The mixture A₁₀B₂ in a one-dimensional trap, with contact forces

Ten bosons A of mass 1 and two bosons B of mass 1 move in ℝ, each with p²/2m + ½mx² (ħ = ω = 1). A pair at distance r has V = 0.1δ(r) for AA, V = −0.1δ(r) for AB and V = 0 for BB. E is the ground-state energy.

Bounds, including those on the pairs' levels, are rounded outwards (lower ones down, upper ones up). The gap and percentages come from the printed numbers.

The total mass is 10 + 2 = 12. Post's identity makes H − 1/2 a sum of pair terms ½wp² + ½kr² + V, with k = mm′/12 and w = (m + m′)²/(12mm′). For gδ(r) the lowest level is η√(wk), where 2Γ(¾ − η/2)/Γ(¼ − η/2) = −γ and γ = g/(w³k)^¼.
pair | number | k | w | √(wk) | γ | η | level ≥
AA | 45 | 1/12 | 1/3 | 0.16667 | 0.42426 | 0.70371 | 0.1172
AB | 20 | 1/12 | 1/3 | 0.16667 | −0.424264 | 0.21655 | 0.0360
BB | 1 | 1/12 | 1/3 | 0.1667 | 0 | 0.5000 | 0.0833
So E ≥ 0.5 + 45 × 0.1172 + 20 × 0.0360 + 0.0833 = 6.5773.

The internal kinetic energy of A₁₀ and B₂ can be reshared, since any normalized mix of pᵢ − P/N, pⱼ − P′/N′ and two species' relative momentum is conjugate to r, with P and P′ their total momenta. A share s from N bosons of total mass M gives like pairs w = 4s/M, and n unlike pairs √w = Σ√(s(N − 1)²/Mn) + √((M + M′)²/12MM′n). A gives 0.7 (was 5/6) to AA and 0.3 (was 1/6) to AB; B gives 0.9 (was 5/6) to AB and 0.1 (was 1/6) to BB (20 ms to optimize).
pair | w, rounded down | √(wk) | γ | η | level ≥
AA | 0.7 × 2/5 ≥ 0.28000 | 0.15275 | 0.48353 | 0.72718 | 0.1110
AB | [√(0.3 × 81/200) + √(0.9 × 1/40) + √(3/100)]² ≥ 0.45127 | 0.1939 | −0.3380 | 0.2819 | 0.0546
BB | 0.1 × 2 ≥ 0.20000 | 0.1291 | 0 | 0.5000 | 0.0645
Now E ≥ 0.5 + 45 × 0.1110 + 20 × 0.0546 + 0.0645 = 6.6515.

From above take exp(−½Σar²), with a = 0.067 for AA, 0.1 for AB and 0.085 for BB. A pair has ⟨r²⟩ = (1/2)R and ⟨δ⟩ = 1/√(πR), where R is its resistance in a network of conductances a. Modes within A have stiffness 10 × 0.067 + 2 × 0.1 = 0.87 and within B have stiffness 10 × 0.1 + 2 × 0.085 = 1.17. Energies are rounded up.
pair | R | (1/4)a(1/m + 1/m′) | (1/4)kR | ⟨V⟩ | all such pairs
AA | 2/0.87 ≈ 2.2989 | 0.03350 | 0.04790 | 0.03722 | 5.33790
AB | (9/10)/0.87 + (1/2)/1.17 + 1/2.000 ≈ 1.9618 | 0.05000 | 0.04088 | −0.04028 | 1.01200
BB | 2/1.17 ≈ 1.7094 | 0.04250 | 0.03562 | 0 | 0.07812
With the centre of mass, E ≤ 6.9281.

So 6.6515 ≤ E ≤ 6.9281. The gap 0.2766 is 11% of the trial state's Σ|⟨V⟩| = 2.48, and resharing closed 21% of Post's. Gaussians of the unrounded widths overshoot the reshared levels by totals of 0.2056 for AA, 0.0701 for AB and 0.0004 for BB, leaving 0.0005 for the trial state's extra kinetic energy and rounding. Repulsion wins, as E is above the free 6.

Changing only AB gives:
V for AB | A's share to AB | Post | reshared | upper
0.1δ(r) | 0.17 | 8.201 | 8.204 | 8.457
−0.05δ(r) | 0.24 | 7.089 | 7.113 | 7.327
−0.2δ(r) | 0.421 | 5.279 | 5.617 | 6.096